A ladder of bounds on the lowest ¹A′, ³A′ and ³A″ levels of LiHeH⁴⁺ (isosceles triangle with apex angle 150°, R = 1.25 bohr)

Two electrons move in the continuum around fixed nuclei: Li and H are each a distance R from He, at an angle of 150°, where R = 1.25. In atomic units Ĥ = h₁ + h₂ + 1/r₁₂, with h = −∇²/2 − 3/r_Li − 2/r_He − 1/r_H. Energies omit the nuclear repulsion, 2/1.25 + 6/1.25 + 3/2.415 ≈ 7.642. The point group is Cs, with Li at (0.81, 0, 0), He at (−0.43, −0.16, 0) and H at (−1.58, 0.32, 0). In each of the sectors ¹A′ (totally symmetric), ³A′ and ³A″ (transforming like z), the levels are E₀ ≤ E₁ ≤ …, with each multiplet counted once. Enclose E₀.

Bounds are rounded outwards (lower ones and ρ down, upper ones up). Percentage gaps come from the printed numbers.

The simplest bound unites the centres. With the hydrogen-like g_A = −∇²/2 − 6/r_A, h = (1/2)g_Li + (1/3)g_He + (1/6)g_H, so dropping the repulsion and filling each g's shells gives at least −36 for singlets (1s²) and −22.5 for triplets (1s 2s). The states of h below −1.44 are counted by the eigenvalues above 1 of its Birman–Schwinger kernel. Expanding that in 1518 Sturmians, with a bound on the rest, shows that eigenvalue number 14 is at most 0.972, so there are only 13: 9×a′ + 4×a″. Gaussian orbitals |i⟩ approximate those, and 5×a′ + 2×a″ more allow for correlation. Bounds on their residuals prove h ≥ Σ eᵢ|i⟩⟨i| − 1.44(1 − P), where P projects on all 20. These are the main ones used below, with their radius about the centre of charge, their mean inverse distance from each kind of centre (which shows where they sit) and their e:

orbital | √⟨r²⟩ | ⟨1/r_Li⟩ | ⟨1/r_He⟩ | ⟨1/r_H⟩ | e
1a′ | 0.915 | 2.82 | 0.96 | 0.45 | −6.623
2a′ | 0.930 | 1.08 | 2.07 | 0.80 | −4.788
3a′ | 1.47 | 0.79 | 0.84 | 0.69 | −2.945
1a″ | 1.43 | 0.85 | 0.80 | 0.49 | −2.890
4a′ | 1.8 | 0.67 | 0.83 | 1.06 | −2.657
5a′ | 2.0 | 0.85 | 0.57 | 0.46 | −2.353
2a″ | 2.0 | 0.62 | 0.63 | 0.56 | −1.952
3a″ | 2.3 | 0.50 | 0.51 | 0.41 | −1.659
4a″ | 3.0 | 0.45 | 0.45 | 0.34 | −1.493

¹A′ has 14·15/2 (a′⊗a′) + 6·7/2 (a″⊗a″) = 126 configurations. ³A′ has 14·13/2 (a′⊗a′) + 6·5/2 (a″⊗a″) = 106 configurations. ³A″ has 14·6 (a′⊗a″) = 84 configurations. Without repulsion a configuration has its bare energy, the sum of its e. A state with an electron outside P is only known to lie above −6.623 − 1.44 = −8.063, a ceiling on every bound from these orbitals. Bazley's projection restores part of the repulsion: by Cauchy–Schwarz, 1/r₁₂ is at least the operator that is (Q r₁₂ Q)⁻¹ on a set Q of configurations and 0 elsewhere, so that replacement lowers every level.

Alone in Q, a configuration is lifted by 1/⟨r₁₂⟩, which is less than its true ⟨1/r₁₂⟩, while the others stay at their bare energies. The lowest few are:

sector | configuration | bare | ⟨r₁₂⟩ | bare + 1/⟨r₁₂⟩ | ⟨1/r₁₂⟩
¹A′ | (1a′)² | −6.623 − 6.623 = −13.246 | 0.7929 | −11.98 | 1.75
¹A′ | 1a′ 2a′ | −6.623 − 4.788 = −11.411 | 1.219 | −10.59 | 1.16
¹A′ | (2a′)² | −4.788 − 4.788 = −9.576 | 1.097 | −8.66 | 1.29
¹A′ | 1a′ 3a′ | −6.623 − 2.945 = −9.568 | 1.562 | −8.93 | 0.843
³A′ | 1a′ 2a′ | −6.623 − 4.788 = −11.411 | 1.465 | −10.73 | 0.772
³A′ | 1a′ 3a′ | −6.623 − 2.945 = −9.568 | 1.664 | −8.97 | 0.718
³A′ | 1a′ 4a′ | −6.623 − 2.657 = −9.280 | 2.056 | −8.79 | 0.607
³A′ | 1a′ 5a′ | −6.623 − 2.353 = −8.976 | 1.842 | −8.43 | 0.634
³A″ | 1a′ 1a″ | −6.623 − 2.890 = −9.513 | 1.544 | −8.87 | 0.763
³A″ | 1a′ 2a″ | −6.623 − 1.952 = −8.575 | 2.101 | −8.10 | 0.578
³A″ | 1a′ 3a″ | −6.623 − 1.659 = −8.282 | 2.312 | −7.85 | 0.500
³A″ | 1a′ 4a″ | −6.623 − 1.493 = −8.116 | 2.854 | −7.77 | 0.432

With Q made of all configurations of the lowest orbitals (14 s in all), each sector's first two levels are bounded as follows:

orbitals | size of Q in ¹A′ | E₀ ≥ | E₁ ≥ | size of Q in ³A′ | E₀ ≥ | E₁ ≥ | size of Q in ³A″ | E₀ ≥ | E₁ ≥
1 | 1 | −11.985 | −11.411 | 0 | −11.411 | −9.568 | 0 | −9.513 | −8.575
2 | 3 | −11.948 | −10.503 | 1 | −10.729 | −9.568 | 0 | −9.513 | −8.575
3 | 6 | −11.945 | −10.498 | 3 | −10.726 | −9.280 | 0 | −9.513 | −8.575
4 | 7 | −11.942 | −10.498 | 3 | −10.726 | −9.280 | 3 | −8.866 | −8.575
6 | 16 | −11.912 | −10.461 | 10 | −10.707 | −8.971 | 5 | −8.860 | −8.575
9 | 31 | −11.907 | −10.455 | 22 | −10.701 | −8.964 | 14 | −8.851 | −8.282
13 | 55 | −11.905 | −10.454 | 42 | −10.701 | −8.954 | 36 | −8.837 | −8.080
16 | 88 | −11.841 | −10.403 | 72 | −10.678 | −8.944 | 48 | −8.833 | −8.079
20 | 126 | −11.810 | −10.382 | 106 | −10.674 | −8.931 | 84 | −8.810 | ceiling

For a normalized ψ of K symmetrized correlated Gaussians, λ = ⟨Ĥ⟩ is an upper bound and r = (Ĥ − λ)ψ is the residual. If λ < ρ ≤ E₁, then (Ĥ − E₀)(Ĥ − ρ) ≥ 0, which gives Temple's E₀ ≥ λ − ‖r‖²/(ρ − λ). Even with half its kinetic energy, h is certified to stay above −12.1. So with T the electrons' kinetic energy and any s > 0, Ĥ + c ≥ (T + s)/2 for c = 24.2 + s/2. Dividing the product by Ĥ + c discounts the residual's short wavelengths, and gives the weighted bound E₀ ≥ λ − μ(ρ + c)/(ρ − λ) for a certified μ ≥ 2⟨r|(T + s)⁻¹|r⟩. Both norms are rounded up far enough to cover the rounding of λ.

¹A′ has ρ = −10.382, s = 5 and c = 26.7:

K | λ | ‖r‖² | μ | Temple's bound | weighted bound | seconds
4 | −11.526 | 26.6 | 0.277 | −34.8 | −15.478 | 0.2
8 | −11.653 | 17.2 | 0.0914 | −25.2 | −12.827 | 0.4
16 | −11.689 | 11.2 | 0.0228 | −20.26 | −11.974 | 0.9
32 | −11.6983 | 5.05 | 0.00401 | −15.54 | −11.7481 | 1.9
64 | −11.69987 | 1.80 | 0.000411 | −13.07 | −11.70496 | 4.6
128 | −11.700014 | 0.732 | 3.74×10⁻⁵ | −12.256 | −11.700478 | 14
256 | −11.7000262 | 0.366 | 5.53×10⁻⁶ | −11.978 | −11.7000947 | 50

In the last row ρ − λ = 1.3180262, so the weighted bound subtracts 5.53×10⁻⁶·16.318/1.3180262 ≤ 0.0000685.

³A′ has ρ = −8.931, s = 5 and c = 26.7:

K | λ | ‖r‖² | μ | Temple's bound | weighted bound | seconds
4 | −10.524 | 22.4 | 0.208 | −24.6 | −12.845 | 0.2
8 | −10.611 | 14.8 | 0.0725 | −19.43 | −11.378 | 0.4
16 | −10.644 | 9.02 | 0.0205 | −15.91 | −10.857 | 0.9
32 | −10.6536 | 4.99 | 0.00406 | −13.56 | −10.6955 | 2.1
64 | −10.65517 | 1.87 | 0.000450 | −11.74 | −10.65981 | 4.9
128 | −10.655348 | 0.680 | 4.78×10⁻⁵ | −11.050 | −10.655841 | 13
256 | −10.6553645 | 0.308 | 6.46×10⁻⁶ | −10.834 | −10.6554311 | 49

In the last row ρ − λ = 1.7243645, so the weighted bound subtracts 6.46×10⁻⁶·17.769/1.7243645 ≤ 0.0000666.

³A″ has ρ = −8.063, s = 5 and c = 26.7:

K | λ | ‖r‖² | μ | Temple's bound | weighted bound | seconds
4 | −8.683 | 15.0 | 0.126 | −32.9 | −12.471 | 0.3
8 | −8.760 | 10.6 | 0.0501 | −24.0 | −10.100 | 0.7
16 | −8.784 | 5.22 | 0.0139 | −16.03 | −9.144 | 1.7
32 | −8.7911 | 2.80 | 0.00255 | −12.64 | −8.8564 | 3.6
64 | −8.7921 | 1.32 | 0.000466 | −10.61 | −8.8041 | 7.9
128 | −8.79232 | 0.608 | 0.000112 | −9.626 | −8.79519 | 22
256 | −8.792357 | 0.519 | 2.52×10⁻⁵ | −9.504 | −8.793001 | 77

In the last row ρ − λ = 0.729357, so the weighted bound subtracts 2.52×10⁻⁵·18.637/0.729357 ≤ 0.000644.

Here are the lower bounds together. In brackets is each one's gap to the best upper bound, relative to the ionization energy (the ion's ground energy, from a separate trial function, less this level's upper bound: −6.621 + 11.700 = 5.079 for ¹A′, −6.621 + 10.655 = 4.034 for ³A′, −6.621 + 8.792 = 2.171 for ³A″).

method | ¹A′ | ³A′ | ³A″
united centres | −36 (478%) | −22.5 (294%) | −22.5 (631%)
bare | −13.246 (30%) | −11.411 (19%) | −9.513 (33%)
Bazley, one configuration | −11.985 (5.6%) | −10.729 (1.8%) | −8.866 (3.4%)
Bazley, 20 orbitals | −11.810 (2.2%) | −10.674 (0.46%) | −8.810 (0.81%)
Temple | −11.978 (5.5%) | −10.834 (4.4%) | −9.504 (33%)
weighted | −11.7000947 (0.0013%) | −10.6554311 (0.0017%) | −8.793001 (0.030%)
E₀ ∈ | [−11.7000947, −11.7000262] | [−10.6554311, −10.6553645] | [−8.793001, −8.792357]

³A′ − ¹A′ is in [1.0445951, 1.0447302], and the first row whose bound on ³A′ proves that order is "bare". ³A″ − ¹A′ is in [2.9070252, 2.9077377], and the first row whose bound on ³A″ proves that order is "bare". Adding at least 7.642 for the centres puts ¹A′ above −4.059, at least 3.163 above separated ground-state Li⁺ + He²⁺ + H⁺ (at most −(3 − 5/16)² ≤ −7.222, by a screened 1s² trial function). Adding at least 7.642 for the centres puts ³A′ above −3.014, at least 3.486 above separated ground-state Li²⁺ + He⁺ + H⁺ (−9/2 − 2 = −6.5). The lowest triplet is ³A′, as the same methods give ³A″ ≥ −8.793001. The last trial functions have these means, which are not bounds (Σ runs over the electrons, and equivalent centres are averaged):

state | kinetic energy | r₁₂ | 1/r₁₂ | Σ1/r_Li | Σ1/r_He | Σ1/r_H
¹A′ | 6.751 | 1.01 | 1.341 | 4.776 | 2.242 | 0.979
³A′ | 7.331 | 1.54 | 0.732 | 3.836 | 2.965 | 1.282
³A″ | 5.513 | 1.74 | 0.672 | 3.519 | 1.730 | 0.962